Casimir bounds for Cr₁₂ as a ring of 4 linked triangles

All 12 sites are Cr³⁺ (s = 3/2). H = Σ J Sᵢ·Sⱼ over 16 bonds (model values, cm⁻¹):
J = 20 on 1–2, 1–3, 1–12, 2–3, 3–4, 4–5, 4–6, 5–6, 6–7, 7–8, 7–9, 8–9, 9–10, 10–11, 10–12, 11–12
Bound E₀, the lowest of its 1.7×10⁷ energies, by splitting H into solvable pieces.

Bounds are rounded outwards (lower ones down, upper ones up). Gaps, the slack and its shares come from the printed numbers.

If H is a sum of pieces, E₀ is at least the sum of their lowest eigenvalues. S(A) sums the spins on the sites A, so S(A)² = Σ s(s+1) + 2Σ Sᵢ·Sⱼ. Two such spins of sizes a and b, coupled to c (written a ⊗ b → c), have S(A)·S(B) = [c(c+1) − a(a+1) − b(b+1)]/2. Images are under the 8 symmetries generated by (1 3)(4 12)(5 11)(6 10)(7 9) and (1 4 7 10)(2 5 8 11)(3 6 9 12).

Minimizing each bond, E₀ ≥ −16×20×(3/2)×(3/2 + 1) = −1200. That would need S₁·S(2,3,12) = −3×3.75 = −11.25, below its minimum −8.25.

A star is a site with some of its neighbours. A linear program shares the couplings among stars:
  10 S₁·S(2,3,12) ≥ −10×(3/2)×(9/2 + 1) = −82.5 [8 images]
  10 S₂·S(1,3) ≥ −10×(3/2)×(3 + 1) = −60; likewise S₅·S(4,6), S₈·S(7,9) and S₁₁·S(10,12)
Pairs in several pieces get their full J: 2×10 = 20 on 1–2, 1–3, 1–12 (and pairs equivalent by symmetry). So E₀ ≥ −8×82.5 − 4×60 = −900. No weights do better: ⟨Sᵢ·Sⱼ⟩ = −3 on 1–2, 1–3, 2–3, 4–5, 4–6, 5–6, 7–8, 7–9, 8–9, 10–11, 10–12, 11–12; −2.25 on 1–12, 3–4, 6–7, 9–10 obeys all such inequalities at this energy. But it makes S(1,2,3)² = 11.25 + 2×(−3×3) = −6.75, below its minimum 0.75.

Adding triangles:
  10 S(1,2,3)² ≥ 10×(1/2)×(3/2) = 7.5; likewise S(4,5,6)², S(7,8,9)² and S(10,11,12)²
  20 S₁·S₁₂ ≥ −20×(3/2)×(3/2 + 1) = −75; likewise S₃·S₄, S₆·S₇ and S₉·S₁₀
Subtract the squares' s(s+1) terms, 120×3.75 = 450. So E₀ ≥ 4×7.5 − 4×75 − 450 = −720.

S(A)², S(B)² and S(A)·S(B) commute, so mixed pieces are solvable too, bonded or not:
  −1.9 S(1,2,3)·S(4,5,6) + 0.8 S(1,2,3)² + 0.8 S(4,5,6)² is least at 1/2 ⊗ 1/2 → 1: −1.9×0.25 + 0.8×0.75 + 0.8×0.75 = 0.725 [4 images]
  −2.4 S(1,12)·S(2,3,10,11) + 0.875 S(1,12)² + 0.95 S(2,3,10,11)² is least at 0 ⊗ 0 → 0: −2.4×0 + 0.875×0 + 0.95×0 = 0 [4 images]
  10.05 S₁·S(2,3,12) + 2.15 S(2,3,12)² is least at 3/2 ⊗ 7/2 → 2: 10.05×(−6.75) + 2.15×15.75 = −33.975 [8 images]
  2.95 S₂·S(1,3) + 0.75 S(1,3)² is least at 3/2 ⊗ 2 → 1/2: 2.95×(−4.5) + 0.75×6 = −8.775 [4 images]
  0.05 S₁·S₁₂ ≥ −0.05×(3/2)×(3/2 + 1) = −0.1875; likewise S₃·S₄, S₆·S₇ and S₉·S₁₀
Pairs in several pieces get their full J: 10.05 + 4.3 + 2.95 + 1.9 + 2×1.6 − 2.4 = 20 on 1–2; 2×10.05 + 2×1.6 + 1.5 − 2×2.4 = 20 on 1–3; 4.3 − 1.9 − 2.4 = 0 on 1–4, 1–11; 1.9 − 1.9 = 0 on 1–5, 1–6, 2–5; 2×10.05 + 1.75 + 0.05 − 1.9 = 20 on 1–12 (and pairs equivalent by symmetry). Subtract the squares' s(s+1) terms, 99×3.75 = 371.25. So E₀ ≥ 4×0.725 − 8×33.975 − 4×8.775 − 4×0.1875 − 371.25 = −676.

Any state's mean energy bounds E₀ from above. A collinear state with 3, 6, 9, 12 down frustrates 1–2, 4–5, 7–8, 10–11 and gives −12×45 + 4×45 = −360. In a coupled state Sᵢ acts as gᵢS(A) (projection theorem), with g = 1 at first. Joining A to B adds the energy K times the product S(A)·S(B), where K = Σ J gᵢgⱼ over the bonds between them:
  Align S(2,12) to 3: g = 1/2.
  Align S(5,7) to 3: g = 1/2.
  S₃ with S₄, 3/2 ⊗ 3/2 → 0: product (0 − 3.75 − 3.75)/2 = −3.75, K = 20, energy −75.
  S₁ with S(2,12), 3/2 ⊗ 3 → 3/2: product (3.75 − 3.75 − 12)/2 = −6, K = 2×20×(1/2) = 20, energy −120; g scales by (3.75 − 6)/3.75 = −3/5 and 8/5.
  S(5,7) with S₆, 3 ⊗ 3/2 → 3/2: product (3.75 − 12 − 3.75)/2 = −6, K = 2×20×(1/2) = 20, energy −120; g scales by (12 − 6)/3.75 = 8/5 and −3/5.
  S(1,2,12) with S₁₁, 3/2 ⊗ 3/2 → 1: product (2 − 3.75 − 3.75)/2 = −2.75, K = 20×(4/5) = 16, energy −44; g scales by 1/2 and 1/2.
  S(5,6,7) with S₈, 3/2 ⊗ 3/2 → 1: product (2 − 3.75 − 3.75)/2 = −2.75, K = 20×(4/5) = 16, energy −44; g scales by 1/2 and 1/2.
  S(5,6,7,8) with S₁₀, 1 ⊗ 3/2 → 5/2: product (8.75 − 2 − 3.75)/2 = 1.5, K = 0, energy 0; g scales by (2 + 1.5)/8.75 = 2/5 and 3/5.
  S(1,2,11,12) with S₉, 1 ⊗ 3/2 → 5/2: product (8.75 − 2 − 3.75)/2 = 1.5, K = 0, energy 0; g scales by (2 + 1.5)/8.75 = 2/5 and 3/5.
  S(1,2,9,11,12) with S(5,6,7,8,10), 5/2 ⊗ 5/2 → 0: product (0 − 8.75 − 8.75)/2 = −8.75, K = 2×20×(4/25)×(3/5) + 2×20×(1/5)×(3/5) + 20×(3/5)×(3/5) = 15.84, energy −138.6.
So E₀ ≤ −75 − 2×120 − 2×44 − 138.6 = −541.6, with S = 0.

method | certified E₀ | relative gap to −594.56
16 bonds | ≥ −1200.00 | 102%
+ 36 stars | ≥ −900.00 | 51%
+ 4 triangles | ≥ −720.00 | 21%
24 pieces as above | ≥ −676.00 | 14%
best mixed pieces found on pairs, ≤ 6 connected sites, stars or bicliques (0.1 s) | ≥ −675.71 | 14%
SDP, ⟨O†O⟩ ≥ 0 for O linear in the spins (12 moments, <0.1 s) | ≥ −750.01 | 26%
SDP, O quadratic (321 moments, 0.4 s) | ≥ −612.11 | 3.0%
collinear | ≤ −360.00 | 39%
coupled | ≤ −541.60 | 8.9%
matrix-product state (80 multiplets kept, S = 0, 2 s) | ≤ −594.56 | 0

Uncertified ⟨Sᵢ·Sⱼ⟩, averaged over images, in the matrix-product state (coupled state in brackets): −1.84 (−1.56) on 1–2, −0.93 (−0.42) on 1–3, −2.81 (−3.23) on 1–12. The last split's slack, −594.56 + 676 = 81.44, divides among its pieces by how far their means in that state (from unrounded correlations) exceed their minima:
piece | mean | minimum | share with images
−2.4 S(1,12)·S(2,3,10,11) + 0.875 S(1,12)² + 0.95 S(2,3,10,11)² | 9.8 | 0 | 48%
10.05 S₁·S(2,3,12) + 2.15 S(2,3,12)² | −31.87 | −33.975 | 21%
−1.9 S(1,2,3)·S(4,5,6) + 0.8 S(1,2,3)² + 0.8 S(4,5,6)² | 4.9 | 0.725 | 21%
2.95 S₂·S(1,3) + 0.75 S(1,3)² | −6.65 | −8.775 | 10%
0.05 S₁·S₁₂ | −0.14 | −0.1875 | <0.5%